Ranking 4 shapes of H₆⁵⁺

Shape I: Sites 1–6 are fixed in the xy plane at (0,0), (2,0), (2,2), (3,1), (5,1) and (7,1), with x in units of 0.35 and y in units of 0.35√3.
Shape II: Sites 1–6 are fixed in the xy plane at (0,1), (1,2), (3,0), (3,2), (4,1) and (5,2), with x in units of 0.35 and y in units of 0.35√3.
Shape III: Sites 1–6 are fixed in the xy plane at (0,0), (2,0), (3,1), (4,0), (5,1) and (7,1), with x in units of 0.35 and y in units of 0.35√3.
Shape IV: Sites 1–6 are fixed in the xy plane at (0,2), (1,1), (2,0), (2,2), (3,1) and (4,2), with x in units of 0.35 and y in units of 0.35√3.
Each site holds a proton. An electron in ℝ³ has H = −½Δ − Σ Zᵢ/rᵢ in atomic units, Zᵢ being the 6 charges and rᵢ its distances to them. How do I, II, III and IV rank by the ground energy E, and by E + U with the nuclear repulsion U?

Bounds are rounded outwards (lower ones down, upper ones up). Differences and the percentage come from the printed bounds.

First, each one's point group, its repulsion, and the upper bound from an atomic orbital exp(−Zᵢrᵢ) on the best site:
I (Cs): U = 5/0.7 + 4/√1.47 + 2/1.4 + 3/√3.43 + 1/√6.37 is in [13.8866, 13.8867]. Site 4 feels the potential 3/0.7 + 1/1.21 + 1/1.4 ≈ 5.83, and gives E ≤ −4.26.
II (Cs): U = 6/0.7 + 4/√1.47 + 4/1.4 + 1/√3.43 is in [15.2676, 15.2677]. Site 4 feels the potential 3/0.7 + 2/1.21 ≈ 5.94, and gives E ≤ −4.31.
III (C₂h): U = 7/0.7 + 3/√1.47 + 2/1.4 + 2/√3.43 + 1/√6.37 is in [15.3790, 15.3791]. Site 3 feels the potential 3/0.7 + 1/1.21 + 1/1.4 ≈ 5.83, and gives E ≤ −4.26.
IV (D₃h): U = 9/0.7 + 3/√1.47 + 3/1.4 is in [17.4743, 17.4744]. Site 2 feels the potential 4/0.7 + 1/1.21 ≈ 6.54, and gives E ≤ −4.48.

By Lieb's monotonicity theorem, E can't fall if none of the 15 distances shrinks.
E(III) ≤ E(I): sending III's sites 1–6 to I's 1, 2, 4, 3, 5, 6 stretches R₂₄ from 0.7 to 1.21, R₄₅ from 0.7 to 1.21 and R₄₆ from 1.21 to 1.85.
E(IV) ≤ E(I): sending IV's sites 1–6 to I's 1, 2, 3, 5, 4, 6 stretches R₁₄ from 0.7 to 1.85, R₁₆ from 1.4 to 2.52, R₂₃ from 0.7 to 1.21, R₂₄ from 0.7 to 1.21, R₂₆ from 1.21 to 1.85, R₃₆ from 1.4 to 1.85 and 1 more.
E(IV) ≤ E(II): sending IV's sites 1–6 to II's 2, 1, 3, 4, 5, 6 stretches R₂₃ from 0.7 to 1.21, R₂₄ from 0.7 to 1.21, R₂₅ from 0.7 to 1.4 and R₂₆ from 1.21 to 1.85.

Write E = −k²/2. Relative to −½Δ + k²/2, each k/rᵢ has the eigenvalue 1/n on the nth shell of Sturmians (hydrogen orbitals with exponent k) about its site. Raising these to 1/(N+1) past shell N can only strengthen the attraction, and dropping them only weaken it, so finite matrices enclose E (Birman–Schwinger). The table has these enclosures, and how many of the 6 pairs they order.
N | I | II | III | IV | by E | by E+U | time
2 | [−5.76, −4.26] | [−6.06, −4.75] | [−6.18, −4.73] | [−6.64, −5.50] | 0 | 3 | 90 ms
4 | [−5.47, −5.32] | [−5.856, −5.767] | [−5.91, −5.75] | [−6.506, −6.441] | 5 | 5 | 0.1 s
6 | [−5.450, −5.420] | [−5.841, −5.819] | [−5.884, −5.854] | [−6.495, −6.479] | 6 | 6 | 0.2 s
8 | [−5.445, −5.433] | [−5.8367, −5.8281] | [−5.880, −5.868] | [−6.4917, −6.4845] | 6 | 6 | 0.7 s
10 | [−5.4430, −5.4372] | [−5.8354, −5.8307] | [−5.8778, −5.8721] | [−6.4905, −6.4862] | 6 | 6 | 2.8 s

With the best bounds above, the differences in E are III − IV in [0.608, 0.619], II − III in [0.036, 0.048] and I − II in [0.387, 0.399]. So IV < III < II < I. The widest enclosure is 0.56% of the least difference between IV and I, 1.0432. The single orbitals wrongly put II below III. The differences in E + U are II − I in [0.982, 0.994], III − II in [0.064, 0.075] and IV − III in [1.476, 1.487]. So I < II < III < IV.